Two-electron density-matrix bounds for ZrN, (7e, 9o)

The bond length is set to 1.71 Å. H is the Coulomb Hamiltonian of 7 electrons in the 9 natural orbitals of a ²A₁ CASSCF/def2-TZVP (core potential on Zr) solution, with 6 inner orbitals (4 a₁, 1 b₁, 1 b₂) kept full. This finite model is defined by its integrals in double precision, and its lower bounds say nothing about the continuum.

Orbitals (C2v labels; main atomic weights; outer means beyond the valence shells):
1 (a₁): σ; N 2p 57%, Zr 4d 38%
2 (b₁), 3 (b₂): π; N 2p 62%, Zr 4d 37%
4 (a₁): Zr 5sσ
5 (b₁), 6 (b₂): π*; Zr 4d 57%, N 2p 38%
7 (a₁): σ*; Zr 4d 42%, N 2p 39%, non-valence 11%
8 (a₁), 9 (a₂): outer N dδ

The determinant Φ with occupations |222100000⟩ and unpaired spins up lies at −100.8851 hartree. E is H's lowest doublet eigenvalue, in millihartree (mEh) from there, and −E will be called the correlation energy. How closely does each positivity condition bound E, and what does it forbid?

Energy bounds are rounded outwards (lower ones down, upper ones up). The gaps and percentages that follow come from the printed numbers, and are rounded down where marked ≥.

⟨H⟩ is linear in the one- and two-electron density matrices (the moments), so its minimum under conditions that every state obeys is a lower bound, here certified in interval arithmetic. The minimizing moments are called the optimum. With annihilators a, occupations n = a†a and their total N, ⟨B†B⟩ ≥ 0 for any linear combination B of monomials aa (D), a†a† (Q) or a†a (G). For aaa (T1) or a†aa (T2), the three-electron terms cancel in ⟨B†B + BB†⟩ ≥ 0. T2′ is ⟨B†B + CC†⟩ ≥ 0, where C is of type a†aa and B adds single annihilators to it. The moments are averaged over the doublet (Ψ's below, too), and obey the sum rules ⟨S²⟩ = 3/4 and ⟨X(N − 7)⟩ = 0 for X = 1 or a†a. So the 7 electrons form 15/2 singlet and 27/2 triplet pairs, and the 11 holes 35/2 and 75/2. The 498 distinct moments fill blocks of these sizes.
operators | A₁ | A₂ | B₁ | B₂
D, Q, spin 0 | 17 | 8 | 10 | 10
D, Q, spin 1 | 8 | 8 | 10 | 10
G, spin 0 | 25 | 16 | 20 | 20
G, spin 1 | 25 | 16 | 20 | 20
T1, spin 1/2 | 64 | 56 | 60 | 60
T1, spin 3/2 | 16 | 24 | 22 | 22
T2, spin 1/2 | 196 | 169 | 182 | 182
T2, spin 3/2 | 80 | 80 | 82 | 82

H couples Φ by V = 246 mEh to a function with occupations |112110100⟩ that lies Δ = 1152 above it, so those two alone reach about Δ/2 − √(V² + Δ²/4) = −50. Full CI (1,536 ²A₁ functions) gives a state Ψ with the leading weights |222100000⟩ 0.907, |112110100⟩ 0.016, |121101100⟩ 0.016, |211111000⟩ 0.015, |202120000⟩ 0.012, |220102000⟩ 0.012 and occupations 1.937, 1.933, 1.933, 1.000, 0.064, 0.064, 0.062, 0.004, 0.004. Ψ proves E ≤ −156.941 and is numerically exact, so a lower bound's gap to that is its own slack. Among cheaper upper bounds, CISD (109 functions) gives −141.4, CISDT (457 functions) gives −142.3 and CISDTQ (1,014 functions) gives −156.21, with excitations counted by orbital occupations.

In the ladder, Pauli caps each spin orbital at one electron. An eigenvalue is the least value of a condition's mean square over B with coefficients of norm 1, and the last column has those below −10⁻⁵ of the next two conditions, at each optimum.
conditions | E ≥ | gap | gap over −E | seconds | eigenvalues
D | −1835 | 1678.059 | 1069% | 0.2 | Q −2.5, G −8.7
D+Pauli | −1789 | 1632.059 | 1040% | 0.2 | Q −1.0, G −5.0
DQ | −1063 | 906.059 | 577% | 0.2 | G −1.5, T1 −0.38
DG | −170.92 | 13.979 | 8.9% | 0.3 | Q −0.14, T1 −0.14
DQG | −166.54 | 9.599 | 6.1% | 0.5 | T1 −0.014, T2 −0.018
DQG+T1 | −164.84 | 7.899 | 5.0% | 1.3 | T2 −0.0045, T2′ −0.0063
DQG+T2 | −159.52 | 2.579 | 1.6% | 6.9 | T1 −0.00061, T2′ −0.0017
DQG+T1+T2 | −159.42 | 2.479 | 1.6% | 8.9 | T2′ −0.0017
DQG+T1+T2′ | −158.368 | 1.427 | 0.91% | 7.4 | –

D alone lets orbital 4 [Zr 5sσ] hold 3.49 electrons, and Pauli closes 2.7% of the D gap.

The D+Pauli optimum violates Q, for example on orbital 4 [Zr 5sσ]. For B = a†₄↑a†₄↓, B†B = (1−n₄↑)(1−n₄↓) = 1 − n₄↑ − n₄↓ + n₄↑n₄↓ has the rounded mean 0.000 in Ψ, but −0.944 in that optimum. In all, Q closes 44% of the D+Pauli gap. Imposing this inequality alone gives E ≥ −1750, or 5.4% of the gain from Q.

The DQ optimum violates G, for example on orbitals 1 [σ], 2, 3 [π], 5, 6 [π*] and 7 [σ*]. Take B₁ = a†₅↑a₂↑, B₂ = a†₆↑a₃↑ and B₃ = a†₁↑a₇↑.
rounded mean of | Ψ | DQ
B₁†B₁ = n₂↑(1−n₅↑) = n₂↑ − n₂↑n₅↑ | 0.965 | 0.766
B₂†B₂ = n₃↑(1−n₆↑) = n₃↑ − n₃↑n₆↑ | 0.965 | 0.766
B₃†B₃ = (1−n₁↑)n₇↑ = n₇↑ − n₁↑n₇↑ | 0.030 | 0.185
B₁†B₂ = a†₂↑a₅↑a†₆↑a₃↑ = −a†₂↑a†₆↑a₅↑a₃↑ | −0.024 | −0.001
B₁†B₃ = a†₂↑a₅↑a†₁↑a₇↑ = −a†₁↑a†₂↑a₇↑a₅↑ | 0.056 | 0.410
B₂†B₃ = a†₃↑a₆↑a†₁↑a₇↑ = −a†₁↑a†₃↑a₇↑a₆↑ | −0.056 | −0.410
For B = B₁ − B₂ − 2B₃, the last column gives ⟨B†B⟩ = 0.766 + 0.766 + 4×0.185 + 2×0.001 − 4×0.410 − 4×0.410 = −1.006, against 1.650 in Ψ. In all, G closes 99% of the DQ gap. Imposing this 3×3 block alone gives E ≥ −1039, or 2.7% of the gain from G. All of G on these 6 orbitals gives E ≥ −509, or 62% of that gain.

The DG optimum violates Q, for example on orbitals 1 [σ] and 4 [Zr 5sσ]. Take B₁ = a†₁↑a†₁↓ and B₂ = a†₄↑a†₄↓.
rounded mean of | Ψ | DG
B₁†B₁ = (1−n₁↑)(1−n₁↓) = 1 − n₁↑ − n₁↓ + n₁↑n₁↓ | 0.014 | 0.013
B₂†B₂ = (1−n₄↑)(1−n₄↓) = 1 − n₄↑ − n₄↓ + n₄↑n₄↓ | 0.000 | −0.013
B₁†B₂ = a₁↓a₁↑a†₄↑a†₄↓ = a†₄↑a†₄↓a₁↓a₁↑ | 0.000 | −0.080
The last column's −0.013 for B₂ is already impossible, and the cross term makes it worse. For B = B₁ + B₂, ⟨B†B⟩ = 0.013 − 0.013 − 2×0.080 = −0.160, against 0.014 in Ψ. In all, Q closes 31% of the DG gap. Imposing this 2×2 block alone gives E ≥ −170.04, or 20% of the gain from Q. All of Q on these 2 orbitals gives E ≥ −170.03, or 20% of that gain.

The DQG optimum violates T1, for example on orbitals 2 [π], 4 [Zr 5sσ] and 5 [π*]. Take B₁ = a₅↓a₄↑a₂↑ and B₂ = a₅↑a₄↓a₂↑ (braces are anticommutators).
rounded mean of | Ψ | DQG
{B₁†, B₁} = n₂↑n₄↑n₅↓ + (1−n₂↑)(1−n₄↑)(1−n₅↓) = 1 − n₂↑ − n₄↑ − n₅↓ + n₂↑n₄↑ + n₂↑n₅↓ + n₄↑n₅↓ | 0.017 | 0.007
{B₂†, B₂} = n₂↑n₄↓n₅↑ + (1−n₂↑)(1−n₄↓)(1−n₅↑) | 0.003 | 0.002
{B₁†, B₂} = [n₂↑ + (1−n₂↑)]a†₄↑a†₅↓a₅↑a₄↓ = a†₄↑a†₅↓a₅↑a₄↓ | 0.000 | 0.011
In the last column the cross term's size exceeds the Cauchy–Schwarz limit √(0.007×0.002) = 0.004. For B = B₁ − B₂, ⟨B†B + BB†⟩ = 0.007 + 0.002 − 2×0.011 = −0.013, against 0.020 in Ψ. In all, T1 closes 18% of the DQG gap. Imposing this 2×2 block alone gives E ≥ −166.51, or 1.8% of the gain from T1. All of T1 on these 3 orbitals gives E ≥ −166.51, or 1.8% of that gain.

The DQG optimum violates T2, for example on orbitals 2 [π], 4 [Zr 5sσ] and 5 [π*]. Take B₁ = a†₄↓a₅↓a₂↑ and B₂ = a†₄↑a₅↑a₂↑.
rounded mean of | Ψ | DQG
{B₁†, B₁} = n₂↑(1−n₄↓)n₅↓ + (1−n₂↑)n₄↓(1−n₅↓) = n₄↓ − n₂↑n₄↓ + n₂↑n₅↓ − n₄↓n₅↓ | 0.017 | 0.007
{B₂†, B₂} = n₂↑(1−n₄↑)n₅↑ + (1−n₂↑)n₄↑(1−n₅↑) | 0.003 | 0.002
{B₁†, B₂} = −[n₂↑ + (1−n₂↑)]a†₄↑a†₅↓a₅↑a₄↓ = −a†₄↑a†₅↓a₅↑a₄↓ | 0.000 | −0.011
In the last column the cross term's size exceeds the Cauchy–Schwarz limit √(0.007×0.002) = 0.004. For B = B₁ + B₂, ⟨B†B + BB†⟩ = 0.007 + 0.002 − 2×0.011 = −0.013, against 0.020 in Ψ. In all, T2 closes 73% of the DQG gap. Imposing this 2×2 block alone gives E ≥ −166.51, or 0.4% of the gain from T2. All of T2 on these 3 orbitals gives E ≥ −166.51, or 0.4% of that gain.

The DQG+T1 optimum violates T2, for example on orbitals 1 [σ], 2 [π], 4 [Zr 5sσ], 5 [π*] and 7 [σ*]. Take B₁ = a†₄↓a₇↑a₄↑, B₂ = a†₅↓a₇↑a₂↑ and B₃ = a†₇↓a₇↑a₁↑.
rounded mean of | Ψ | DQG+T1
{B₁†, B₁} = n₄↑(1−n₄↓)n₇↑ + (1−n₄↑)n₄↓(1−n₇↑) = n₄↓ − n₄↑n₄↓ + n₄↑n₇↑ − n₄↓n₇↑ | 0.4994 | 0.4972
{B₂†, B₂} = n₂↑(1−n₅↓)n₇↑ + (1−n₂↑)n₅↓(1−n₇↑) | 0.0333 | 0.0388
{B₃†, B₃} = n₁↑n₇↑(1−n₇↓) + (1−n₁↑)(1−n₇↑)n₇↓ | 0.0020 | 0.0015
{B₁†, B₂} = −[n₇↑ + (1−n₇↑)]a†₄↑a†₅↓a₄↓a₂↑ = −a†₄↑a†₅↓a₄↓a₂↑ | −0.0085 | −0.0094
{B₁†, B₃} = −[n₇↑ + (1−n₇↑)]a†₄↑a†₇↓a₄↓a₁↑ = −a†₄↑a†₇↓a₄↓a₁↑ | 0.0100 | 0.0263
{B₂†, B₃} = −[n₇↑ + (1−n₇↑)]a†₂↑a†₇↓a₅↓a₁↑ = −a†₂↑a†₇↓a₅↓a₁↑ | −0.0046 | −0.0065
For B = B₁ − 2B₂ − 14B₃, the last column gives ⟨B†B + BB†⟩ = 0.4972 + 4×0.0388 + 196×0.0015 + 4×0.0094 − 28×0.0263 − 56×0.0065 = −0.1164, against 0.5210 in Ψ. In all, T2 closes 69% of the DQG+T1 gap. Imposing this 3×3 block alone gives E ≥ −164.82, or 0.4% of the gain from T2. All of T2 on these 5 orbitals gives E ≥ −164.71, or 2.4% of that gain.

T2′ closes 42% of the DQG+T1+T2 gap. Its eigenvalue −0.0017 at that optimum belongs to B = 0.88 a₇↑ + 0.13 n₄↓a₄↑ + 0.13 a†₇↓a₄↓a₄↑ + 0.13 a₄↑ − 0.11 n₁↑a₇↑ + …

The optima's moments, here and above, are uncertified. In this selection, n with no arrow counts both spins, and S is an orbital's spin.
rounded mean of | Ψ | DQG+T1+T2′ | DQG+T1 | DQG | DQ
n₁ | 1.937 | 1.935 | 1.927 | 1.924 | 1.539
n₂, n₃ | 1.933 | 1.930 | 1.926 | 1.923 | 1.534
n₄ | 1.000 | 1.001 | 1.001 | 1.008 | 1.047
n₅, n₆ | 0.064 | 0.066 | 0.071 | 0.070 | 0.466
n₇ | 0.062 | 0.065 | 0.068 | 0.070 | 0.370
n₈, n₉ | 0.004 | 0.004 | 0.005 | 0.005 | 0.022
a†₅↑a†₅↓a₂↓a₂↑ | −0.113 | −0.114 | −0.122 | −0.123 | −0.368
a†₇↑a†₇↓a₁↓a₁↑ | −0.108 | −0.109 | −0.117 | −0.117 | −0.346
a†₈↑a†₈↓a₂↓a₂↑ | −0.020 | −0.020 | −0.028 | −0.031 | −0.084
S₁·S₇ | −0.023 | −0.023 | −0.025 | −0.023 | −0.003
S₂·S₅ | −0.022 | −0.022 | −0.024 | −0.023 | −0.001

So −158.368 ≤ E ≤ −156.941. CISD provably holds at least 141.4/166.54 ≥ 84.9% of the correlation energy by DQG, and 141.4/158.368 ≥ 89.2% by DQG+T1+T2′.